Anticommutation bounds for the XYZ model on an 11-site fragment of the simple cubic lattice

With Pauli matrices X, Y, Z on 11 sites, H is the sum of
2XᵢXⱼ + 3YᵢYⱼ − 4ZᵢZⱼ on i–j = 1–2, 1–5, 2–6, 3–4, 3–10, 4–11, 5–6, 6–7, 6–8, 8–10, 9–10, 10–11
Bound its lowest eigenvalue E₀.

Bounds, including those on the stars' eigenvalues, are rounded outwards (lower ones down, upper ones up). Percentages come from the printed bounds.

The 36 terms alone give E₀ ≥ −12×2 − 12×3 − 12×4 = −108. If strings P anticommute in pairs, (Σ cP)² = Σ c². Split H into such groups, and add up their minima:
  2X₁X₂ + 3Y₁Y₅ ≥ −√13
  3Y₁Y₂ − 4Z₁Z₅ ≥ −5
  −4Z₁Z₂ + 2X₁X₅ ≥ −√20
  2X₂X₆ + 3Y₅Y₆ − 4Z₆Z₈ ≥ −√29
  3Y₂Y₆ − 4Z₆Z₇ + 2X₆X₈ ≥ −√29
  −4Z₂Z₆ + 2X₅X₆ + 3Y₆Y₇ ≥ −√29
  2X₃X₄ + 3Y₄Y₁₁ ≥ −√13
  3Y₃Y₄ − 4Z₄Z₁₁ ≥ −5
  −4Z₃Z₄ + 2X₄X₁₁ ≥ −√20
  2X₃X₁₀ − 4Z₈Z₁₀ + 3Y₉Y₁₀ ≥ −√29
  3Y₃Y₁₀ + 2X₉X₁₀ − 4Z₁₀Z₁₁ ≥ −√29
  −4Z₃Z₁₀ + 3Y₈Y₁₀ + 2X₁₀X₁₁ ≥ −√29
  −4Z₅Z₆ + 2X₆X₇ + 3Y₆Y₈ ≥ −√29
  2X₈X₁₀ − 4Z₉Z₁₀ + 3Y₁₀Y₁₁ ≥ −√29
So E₀ ≥ −2×√13 − 2×5 − 2×√20 − 8×√29 ≥ −69.237.

Halving some terms between two groups does better:
  2X₁X₂ − 2Z₁Z₅ ≥ −√8
  1.5Y₁Y₂ + 2X₁X₅ ≥ −2.5
  1.5Y₁Y₂ − 2Z₁Z₅ ≥ −2.5
  −4Z₁Z₂ + 3Y₁Y₅ ≥ −5
  2X₂X₆ + 3Y₅Y₆ − 4Z₆Z₇ ≥ −√29
  3Y₂Y₆ + 2X₅X₆ − 4Z₆Z₈ ≥ −√29
  −4Z₂Z₆ + 3Y₆Y₇ + 2X₆X₈ ≥ −√29
  2X₃X₄ + 1.5Y₄Y₁₁ ≥ −2.5
  3Y₃Y₄ − 4Z₄Z₁₁ ≥ −5
  −2Z₃Z₄ + 2X₄X₁₁ ≥ −√8
  −2Z₃Z₄ + 1.5Y₄Y₁₁ ≥ −2.5
  2X₃X₁₀ − 4Z₉Z₁₀ + 3Y₁₀Y₁₁ ≥ −√29
  3Y₃Y₁₀ − 4Z₈Z₁₀ + 2X₉X₁₀ ≥ −√29
  −4Z₃Z₁₀ + 3Y₈Y₁₀ + 2X₁₀X₁₁ ≥ −√29
  −4Z₅Z₆ + 2X₆X₇ + 3Y₆Y₈ ≥ −√29
  2X₈X₁₀ + 3Y₉Y₁₀ − 4Z₁₀Z₁₁ ≥ −√29
So E₀ ≥ −2×√8 − 4×2.5 − 2×5 − 8×√29 ≥ −68.739.

Or split H into stars, each with half of each of one site's bonds. Their lowest eigenvalues are at least −4.188 for {1…5,8,11}, −8.14 for {6,10} and −2.501 for {7,9}, so E₀ ≥ −50.598.

From above, take a stabilizer state with Z₁Z₂ = Z₁Z₅ = Z₂Z₆ = Z₃Z₄ = Z₃Z₁₀ = Z₄Z₁₁ = Z₆Z₇ = Z₆Z₈ = Z₈Z₁₀ = Z₉Z₁₀ = +1. Then Z₅Z₆ = Z₁Z₂·Z₁Z₅·Z₂Z₆ = +1 and Z₁₀Z₁₁ = Z₃Z₄·Z₃Z₁₀·Z₄Z₁₁ = +1. The other 24 terms average 0, as each anticommutes with one of these (X₁X₂ with Z₁Z₅, Y₁Y₂ with Z₁Z₅, X₁X₅ with Z₁Z₂, Y₁Y₅ with Z₁Z₂, X₂X₆ with Z₁Z₂, Y₂Y₆ with Z₁Z₂, X₃X₄ with Z₃Z₁₀, Y₃Y₄ with Z₃Z₁₀, …). So E₀ ≤ −12×4 = −48.

A Lanczos vector on 2048 states certifies E₀ ≤ −48.74130. Relative to that upper bound, the groups are 41% off, the stars 3.8% and the stabilizer state 1.5%. A moment bound minimizes ⟨H⟩ requiring only ⟨O†O⟩ ≥ 0, for O in the span of 1 and:
  the 33 single Paulis (63 moments after symmetry): no gain over −108
  the 36 terms, knowing only which anticommute (Lovász): E₀ ≥ −66.663, 37% off
  the terms, with their true products (129 moments): E₀ ≥ −49.437, 1.4% off
  + all strings on a site or bond (291 moments, 0.1 s): E₀ ≥ −48.948, 0.42% off
  + products of touching terms (1248 moments, 4 s): E₀ ≥ −48.755, 0.028% off
  + products of any two terms (3651 moments, 180 s): E₀ ≥ −48.7426, 0.0027% off

Uncertified means of each type of term:
term | Lovász | last relaxation | a ground state
XX | −0.463 | 0.114 | 0.113
YY | −0.571 | −0.137 | −0.136
ZZ | 0.729 | 0.969 | 0.970